Squares of differential operators for a quartic dispersion

(a) On the line, with p = −i d/dx, let H = p⁴ + 2px²p + p² + (1/2)x⁴ + x². Enclose E₀, the infimum of ⟨H⟩.
(b) As in (a), with H = p⁴ + 2px²p + p² + 2x⁴ + x².
(c) As in (a), with H = p⁴ + 2px²p + p² + 4x⁴ + x².

Bounds are rounded outwards (lower ones down, upper ones up). Gaps and percentages come from the rounded numbers as printed.

(a) H is real, so take ψ real. Products are reduced by parts: ∫fψψ′ = −½∫f′ψ², ∫fψ′ψ″ = −½∫f′ψ′² and ∫fψψ″ = ∫(½f″ψ² − fψ′²).

The squares
  ‖ψ″ − (7/10)x²ψ + (17/20)ψ‖² = ⟨p⁴ + (7/5)px²p − (17/10)p² + (49/100)x⁴ − (119/100)x² − 271/400⟩
  (1/100)‖x²ψ − (1/2)ψ‖² = ⟨(1/100)x⁴ − (1/100)x² + 1/400⟩
  (3/5)‖xψ′‖² = ⟨(3/5)px²p⟩
  (27/10)‖ψ′ + (8/9)xψ‖² = ⟨(27/10)p² + (32/15)x² − 12/5⟩
  (1/15)‖xψ‖² = ⟨(1/15)x²⟩
add up to ⟨H − 123/40⟩, so E₀ ≥ 123/40 = 3.075.

Mixing xψ′ into the squares does better:
  ‖ψ″ + (7/10)x²ψ + (11/6)xψ′ + (29/30)ψ‖² = ⟨p⁴ + (353/180)px²p − (113/30)p² + (49/100)x⁴ − (749/300)x² + 253/450⟩
  (1/100)‖x²ψ + (5/3)xψ′ − ψ‖² = ⟨(1/36)px²p + (1/100)x⁴ − (7/100)x² + 2/75⟩
  (1/90)‖xψ′ + ψ‖² = ⟨(1/90)px²p⟩
  (143/30)‖ψ′ + (123/143)xψ‖² = ⟨(143/30)p² + (5043/1430)x² − 41/10⟩
  (86/2145)‖xψ‖² = ⟨(86/2145)x²⟩
These add up to ⟨H − 158/45⟩, so E₀ ≥ 158/45 > 3.511.

The state e^(−2x²/5) has ⟨p⁴⟩ = 12/25, ⟨px²p⟩ = 3/4, ⟨p²⟩ = 2/5, ⟨x⁴⟩ = 75/64 and ⟨x²⟩ = 5/8, so E₀ ≤ 12/25 + 3/2 + 2/5 + 75/128 + 5/8 = 11491/3200 < 3.591.

So 3.511 ≤ E₀ ≤ 3.591, a gap of 3.1% of the height above the least value of H's Weyl symbol (2.57). Numerically (uncertified) E₀ ≈ 3.5656. On the same scale the lower bounds 3.075 and 3.511 miss it by 19% and 2.1%, and the upper by 0.99%.

(b) The squares
  ‖ψ″ − x²ψ + ψ‖² = ⟨p⁴ + 2px²p − 2p² + x⁴ − 2x² − 1⟩
  ‖x²ψ − (1/2)ψ‖² = ⟨x⁴ − x² + 1/4⟩
  3‖ψ′ + (9/8)xψ‖² = ⟨3p² + (243/64)x² − 27/8⟩
  (13/64)‖xψ‖² = ⟨(13/64)x²⟩
add up to ⟨H − 33/8⟩, so E₀ ≥ 33/8 = 4.125.

Mixing xψ′ into the squares does better:
  ‖ψ″ + (11/8)x²ψ + (17/8)xψ′ + (9/8)ψ‖² = ⟨p⁴ + (113/64)px²p − (35/8)p² + (121/64)x⁴ − (363/64)x² + 13/8⟩
  (7/64)‖x²ψ + (5/7)xψ′ − (3/7)ψ‖² = ⟨(25/448)px²p + (7/64)x⁴ − (21/64)x² + 3/56⟩
  (5/28)‖xψ′ + (1/10)ψ‖² = ⟨(5/28)px²p − 9/560⟩
  (43/8)‖ψ′ + (49/43)xψ‖² = ⟨(43/8)p² + (2401/344)x² − 49/8⟩
  (7/344)‖xψ‖² = ⟨(7/344)x²⟩
These add up to ⟨H − 357/80⟩, so E₀ ≥ 357/80 > 4.462.

The state e^(−5x²/8) has ⟨p⁴⟩ = 75/64, ⟨px²p⟩ = 3/4, ⟨p²⟩ = 5/8, ⟨x⁴⟩ = 12/25 and ⟨x²⟩ = 2/5, so E₀ ≤ 75/64 + 3/2 + 5/8 + 24/25 + 2/5 = 7451/1600 < 4.657.

So 4.462 ≤ E₀ ≤ 4.657, a gap of 5.4% of the height above the least value of H's Weyl symbol (3.63). Numerically (uncertified) E₀ ≈ 4.6256. On the same scale the lower bounds 4.125 and 4.462 miss it by 14% and 4.5%, and the upper by 0.87%.

(c) The squares
  ‖ψ″ − x²ψ + ψ‖² = ⟨p⁴ + 2px²p − 2p² + x⁴ − 2x² − 1⟩
  3‖x²ψ − (5/12)ψ‖² = ⟨3x⁴ − (5/2)x² + 25/48⟩
  3‖ψ′ + (4/3)xψ‖² = ⟨3p² + (16/3)x² − 4⟩
  (1/6)‖xψ‖² = ⟨(1/6)x²⟩
add up to ⟨H − 215/48⟩, so E₀ ≥ 215/48 > 4.479.

Mixing xψ′ into the squares does better:
  ‖ψ″ + 2x²ψ + (39/16)xψ′ + (19/16)ψ‖² = ⟨p⁴ + (497/256)px²p − (77/16)p² + 4x⁴ − (79/8)x² + 161/64⟩
  (15/256)‖xψ′ + (11/15)ψ‖² = ⟨(15/256)px²p − 11/960⟩
  (93/16)‖ψ′ + (127/93)xψ‖² = ⟨(93/16)p² + (16129/1488)x² − 127/16⟩
  (53/1488)‖xψ‖² = ⟨(53/1488)x²⟩
These add up to ⟨H − 163/30⟩, so E₀ ≥ 163/30 > 5.433.

The state e^(−3x²/4) has ⟨p⁴⟩ = 27/16, ⟨px²p⟩ = 3/4, ⟨p²⟩ = 3/4, ⟨x⁴⟩ = 1/3 and ⟨x²⟩ = 1/3, so E₀ ≤ 27/16 + 3/2 + 3/4 + 4/3 + 1/3 = 269/48 < 5.605.

So 5.433 ≤ E₀ ≤ 5.605, a gap of 3.8% of the height above the least value of H's Weyl symbol (4.52). Numerically (uncertified) E₀ ≈ 5.5150. On the same scale the lower bounds 4.479 and 5.433 miss it by 23% and 1.8%, and the upper by 2.0%.